A moment bootstrap for the spinless t–V model on the Union Jack lattice at n = 1/6

Spinless fermions move on an infinite two-dimensional lattice with sites A and B in each cell. Each cell's bonds, with the far end's cell offset in brackets, are of two types:
  α (half-diagonals): A–B, B–A(1,0), B–A(0,1), B–A(1,1), with t = 1, V = −0.5
  β (sides): A–A(1,0), A–A(0,1), with t = 0.25, V = −0.12
Coordination numbers are 8 for A, and 4 for B.

  H = Σ_bonds [−t T_ij + V n_i n_j],

with T_ij = c†_i c_j + h.c. and n_i = c†_i c_i. There are n = 1/6 fermions per site, or 1/3 per cell, and e is the ground-state energy per site. Which families of operators raise the lower bound on e most?

Bounds on e are rounded outwards (lower ones down, upper ones up). Gaps and percentages come from the rounded bounds.

For any operators O_a, the matrix ⟨O_a† O_b⟩ is positive semidefinite. The expectation values (moments) of a ground state averaged over the symmetries of H obey this. So the least energy of all symmetric moments that do, and that have the given density, is a lower bound, which a sum of squares certifies. Sites are named by position, so B10 is site B of cell (1,0). The equations of motion
  [c(A11), H] = −[c(B00) + c(B01) + c(B10) + c(B11)] − 0.25 [c(A01) + c(A10) + c(A12) + c(A21)] − 0.5 [n(B00) + n(B01) + n(B10) + n(B11)] c(A11) − 0.12 [n(A01) + n(A10) + n(A12) + n(A21)] c(A11),
  [c(B00), H] = −[c(A00) + c(A01) + c(A10) + c(A11)] − 0.5 [n(A00) + n(A01) + n(A10) + n(A11)] c(B00)
suggest which O to try.

Positive density matrices on single bonds, kept throughout, give e ≥ −0.75519. At that optimum the amplitudes g = ⟨c†_i c_j⟩ around site A have Σg² = 4 × 0.1654² + 4 × 0.1874² ≈ 0.250, above Pauli's limit ⟨n⟩(1 − ⟨n⟩) = 0.187 × 0.813 ≈ 0.152. Operators are taken from windows: those of radius 0 to 4, counted in bonds, around the site A00 hold 1, 9, 25, 49 and 81 sites. Taking as O every c_i and c†_i in the largest window gives −0.61209. With windows of radius 0, 1, 2, 3 and 4 this bound is −0.75519, −0.66687, −0.62916, −0.61639 and −0.61209.

Upper bounds come from trial states. Uncorrelated sites, filled at random, have energy −7/225. A Hartree–Fock state with about equal densities on equivalent sites gives e ≤ −0.57002. Separate strips holding 13/15 of the bonds, in matrix-product states of bond dimension 20, give e ≤ −0.53377. A gap is the distance from a lower bound to −0.57002, relative to the energy −7/225 + 0.57002 ≈ 0.53891 gained over the uncorrelated sites.

Each round now tries every remaining family and keeps the best. One-site operators fill the window of radius 2, and the others that of radius 1, which has 16 bonds. Here a pair i, j is a bond; a triple i, j, k is any three connected sites; l is two bonds from i; ñ_i = n_i − ½. Adjoints are included. The 6-site ρ is the density matrix of the sites B00 A01 B01 A10 B10 A11. A ground state also has ⟨[H, O]⟩ = 0, which is tried for number-conserving O of low degree whose equation needs no new moments. Trials above a size limit were skipped. Each entry is the rise of the rounded lower bound, in percent of the distance 0.04207 from −0.61209 to the upper bound, and 0 stands for anything under 0.05.
family | new moments at first | round 1 | round 2 | round 3
{n_i, c†_i c_j} | 74 | 29.0 | 2.6 | 0
c_i c_j | 18 | 0 | 0 | 0
ñ_i c_j | 212 | 61.4 | kept | kept
ñ_i ñ_j | 15 | 0 | 0 | 0
c†_i c_j c_k | 1005 | 50.7 | 8.0 | not tried
c_i c_j c_k | 174 | 0 | 0 | 0
c_i c_l | 34 | 0 | 0 | 0
ñ_i c_l | 388 | 0 | 9.4 | kept
6-site ρ | 236 | 35.1 | 3.9 | 0.4
⟨[H, O]⟩ = 0 | 0 | no equations | 0.2 | 0
Once ñ_i c_j is in, the gain from ñ_i c_l grows from 0% to 9.4%. Most of what c†_i c_j c_k offered in round 1 is also supplied by ñ_i c_j. Most of what 6-site ρ offered in round 1 is also supplied by ñ_i c_j.

In the ladder each row adds to those above it. The last columns are some uncertified means at one optimum. Sums and limits use their unrounded values.
added | moments | largest matrix | seconds for this solve alone | lower bound | gap | T_ij on α | n_i n_j on α | T_ij on β | n_i n_j on β | Σg² | Pauli's limit
bonds only | 6 | 2 | <0.1 | −0.75519 | 34% | 0.331 | 0.000 | 0.375 | 0.000 | 0.250 | 0.152
c_i | 71 | 81 | 0.2 | −0.61209 | 7.8% | 0.256 | 0.038 | 0.212 | 0.076 | 0.111 | 0.149
ñ_i c_j | 283 | 113 | 0.6 | −0.58625 | 3.0% | 0.254 | 0.022 | 0.210 | 0.033 | 0.108 | 0.149
ñ_i c_l | 660 | 153 | 3 | −0.58228 | 2.3% | 0.255 | 0.017 | 0.211 | 0.027 | 0.109 | 0.149
6-site ρ | 813 | 153 | 4 | −0.58210 | 2.2% | 0.255 | 0.016 | 0.211 | 0.026 | 0.110 | 0.149

From the bound −0.58210 after round 3, leaving out c_i costs 0.06667; ñ_i c_j costs 0.00699; ñ_i c_l costs 0.00253; 6-site ρ costs 0.00018.

The gap 0.01208 of the best bound splits among the terms of H by the difference of their uncertified means:
term | coefficient per site | mean in the bound | in the best trial state | part of the gap
T_ij on α bonds | −2 | 0.2549 | 0.2521 | 0.0056
n_i n_j on α bonds | −1 | 0.0164 | 0.0116 | 0.0048
T_ij on β bonds | −0.25 | 0.2111 | 0.2058 | 0.0013
n_i n_j on β bonds | −0.12 | 0.0264 | 0.0227 | 0.0004

Result: −0.58210 ≤ e ≤ −0.57002, a gap of 2.2%.